Classical spins with off-diagonal terms on the sodalite net, with J₁ and Γ₁

The infinite sodalite net has sites (2,1,0), (1,2,0), (2,0,1), (0,2,1), (1,0,2), (0,1,2), repeated with periods (2,2,2), (2,−2,2) and (−2,2,2), with metric R² = x² + y² + z². Each site has a classical unit vector S in three dimensions, and each pair of class 1 has the energy J₁ S·S′ − Γ₁ n_αn_β(S_αS′_β + S_βS′_α). For the separation (x, y, z) from S to S′, n is the shortest integer vector along it, and α, β are the axes on which n is not zero.

class | R² | example | pairs per site
1 | 2 | (2,1,0) to (1,2,0) | 2

Bound the ground-state energy per site, E₀, for (J₁, Γ₁) = (−1, −1), (1, −1), (6, 5) and (1, 1).

Lower bounds given as decimals are rounded down. Gaps come from the printed bounds.

The Luttinger–Tisza method relaxes |S| = 1 on every site to ⟨|S|²⟩ = 1 on average. The energy is then a quadratic form in Fourier modes, so E₀ ≥ min λ(k), where λ is the lowest eigenvalue of Λ = ½ Σ M e^(ik·r), summed over the separations r from one sublattice to another, with M the matrix of a bond S·MS′. Here k·r = ux + vy + wz, and the sublattices are those of (0,1,2), (0,2,1), (1,0,2), (1,2,0), (2,0,1) and (2,1,0). The nonzero upper entries are
Λ(1x,2x) = Λ(1y,2y) = Λ(1z,2z) = Λ(5x,6x) = Λ(5y,6y) = Λ(5z,6z) = (1/2)J₁ e^(i(v−w))
Λ(1x,3x) = Λ(1y,3y) = Λ(1z,3z) = Λ(4x,6x) = Λ(4y,6y) = Λ(4z,6z) = (1/2)J₁ e^(i(u−v))
Λ(1x,3y) = Λ(1y,3x) = Λ(4x,6y) = Λ(4y,6x) = (1/2)Γ₁ e^(i(u−v))
Λ(1x,4x) = Λ(1y,4y) = Λ(1z,4z) = Λ(3x,6x) = Λ(3y,6y) = Λ(3z,6z) = (1/2)J₁ e^(i(−u−v))
Λ(1x,4y) = Λ(1y,4x) = Λ(3x,6y) = Λ(3y,6x) = −(1/2)Γ₁ e^(i(−u−v))
Λ(1x,5x) = Λ(1y,5y) = Λ(1z,5z) = Λ(2x,6x) = Λ(2y,6y) = Λ(2z,6z) = (1/2)J₁ e^(i(v+w))
Λ(1y,2z) = Λ(1z,2y) = Λ(5y,6z) = Λ(5z,6y) = (1/2)Γ₁ e^(i(v−w))
Λ(1y,5z) = Λ(1z,5y) = Λ(2y,6z) = Λ(2z,6y) = −(1/2)Γ₁ e^(i(v+w))
Λ(2x,3x) = Λ(2y,3y) = Λ(2z,3z) = Λ(4x,5x) = Λ(4y,5y) = Λ(4z,5z) = (1/2)J₁ e^(i(−u−w))
Λ(2x,3z) = Λ(2z,3x) = Λ(4x,5z) = Λ(4z,5x) = −(1/2)Γ₁ e^(i(−u−w))
Λ(2x,4x) = Λ(2y,4y) = Λ(2z,4z) = Λ(3x,5x) = Λ(3y,5y) = Λ(3z,5z) = (1/2)J₁ e^(i(u−w))
Λ(2x,4z) = Λ(2z,4x) = Λ(3x,5z) = Λ(3z,5x) = (1/2)Γ₁ e^(i(u−w))

Symmetric points of the zone, with some exact eigenvalues, are:
k₁ = (0°, 0°, 0°): −2Γ₁, −Γ₁ (×3), −J₁ (×6), Γ₁ (×5), 2J₁ (×3)
k₂ = (90°, 0°, 0°): −2J₁ (×3), −Γ₁ (×5), J₁ (×6), Γ₁ (×3), 2Γ₁
k₃ = (45°, 45°, 0°): −Γ₁, −J₁, J₁, Γ₁, and 14 more
k₄ = (45°, 45°, 45°): −J₁ − Γ₁, J₁ + Γ₁, and 16 more

For (−1, −1), the largest singular value of M is 2 in class 1, so term by term E₀ ≥ −2·2 = −4.
In floating point, λ = −2, −2, −2, −2 at the symmetric points. The least found is −2, at every k sampled. A grid of N steps along each reciprocal period misses at most B(2π/N)²/8, where B sums bounds on Λ's second derivatives in those phases. With B = 9/8, the grids N = 8, 32 (refined only where needed, in interval arithmetic) each have the least λ = −2, and so prove E₀ ≥ −2.087, −2.0055, in 10 s.
Parallel spins along (0,1,0) have energies per site, coupling by coupling, of (−2, 0) and E = −2. So −2.0055 ≤ E₀ ≤ −2. Relative to the size of the upper bound, the gaps were 100% (terms) and 0.28% (Luttinger–Tisza, all from the grid and rounding).

For (1, −1), the largest singular value of M is 2 in class 1, so term by term E₀ ≥ −2·2 = −4.
Here λ = −1, −2, −2, −1.7321 at the symmetric points. The least found is −2, at k₂ and k₃. With B = 9/8, the grids N = 8, 64, 128 each have the least λ = −2, and so prove E₀ ≥ −2.087, −2.0014, −2.0004, in 40 s.
Collinear spins with periods (4,0,0), (0,4,0), (0,0,4), pointing along [0,0,1] at (2,1,0), (0,2,1), (1,0,2), (2,3,0), (3,0,2), (0,2,3); [0,0,−1] at (1,2,0), (2,0,1), (0,1,2), (3,2,0), (0,3,2), (2,0,3), have energies (−2, 0) and E = −2. So −2.0004 ≤ E₀ ≤ −2. The gaps were 100% (terms) and 0.020% (Luttinger–Tisza, all from the grid and rounding).

For (6, 5), the largest singular value of M is 11 in class 1, so term by term E₀ ≥ −2·11 = −22.
Here λ = −10, −12, −11.3459, −11 at the symmetric points. The least found is −12, at k₂. With B = 99/16, the grids N = 8, 64, 8192 each have the least λ = −12, and so prove E₀ ≥ −12.48, −12.0075, −12.0001, in 5 s.
Collinear spins with periods (4,0,0), (0,4,0), (0,0,4), pointing along [0,−1,0] at (2,1,0), (0,2,1), (1,0,2), (2,3,0), (3,0,2), (0,2,3); [0,1,0] at (1,2,0), (2,0,1), (0,1,2), (3,2,0), (0,3,2), (2,0,3), have energies (−12, 0) and E = −12. So −12.0001 ≤ E₀ ≤ −12. The gaps were 83% (terms) and 0.00083% (Luttinger–Tisza, all from the grid and rounding).

For (1, 1), the largest singular value of M is 2 in class 1, so term by term E₀ ≥ −2·2 = −4.
Here λ = −2, −2, −2, −2 at the symmetric points. The least found is −2, at every k sampled. With B = 9/8, the grids N = 8, 32 each have the least λ = −2, and so prove E₀ ≥ −2.087, −2.0055, in 10 s.
Noncoplanar spins with periods (2,2,2), (2,−2,2), (−2,2,2), pointing along [0,−1,0] at (2,1,0); [1,0,0] at (1,2,0); [0,0,1] at (2,0,1); [0,0,−1] at (0,2,1); [−1,0,0] at (1,0,2); [0,1,0] at (0,1,2), have energies (0, −2) and E = −2. So −2.0055 ≤ E₀ ≤ −2. The gaps were 100% (terms) and 0.28% (Luttinger–Tisza, all from the grid and rounding).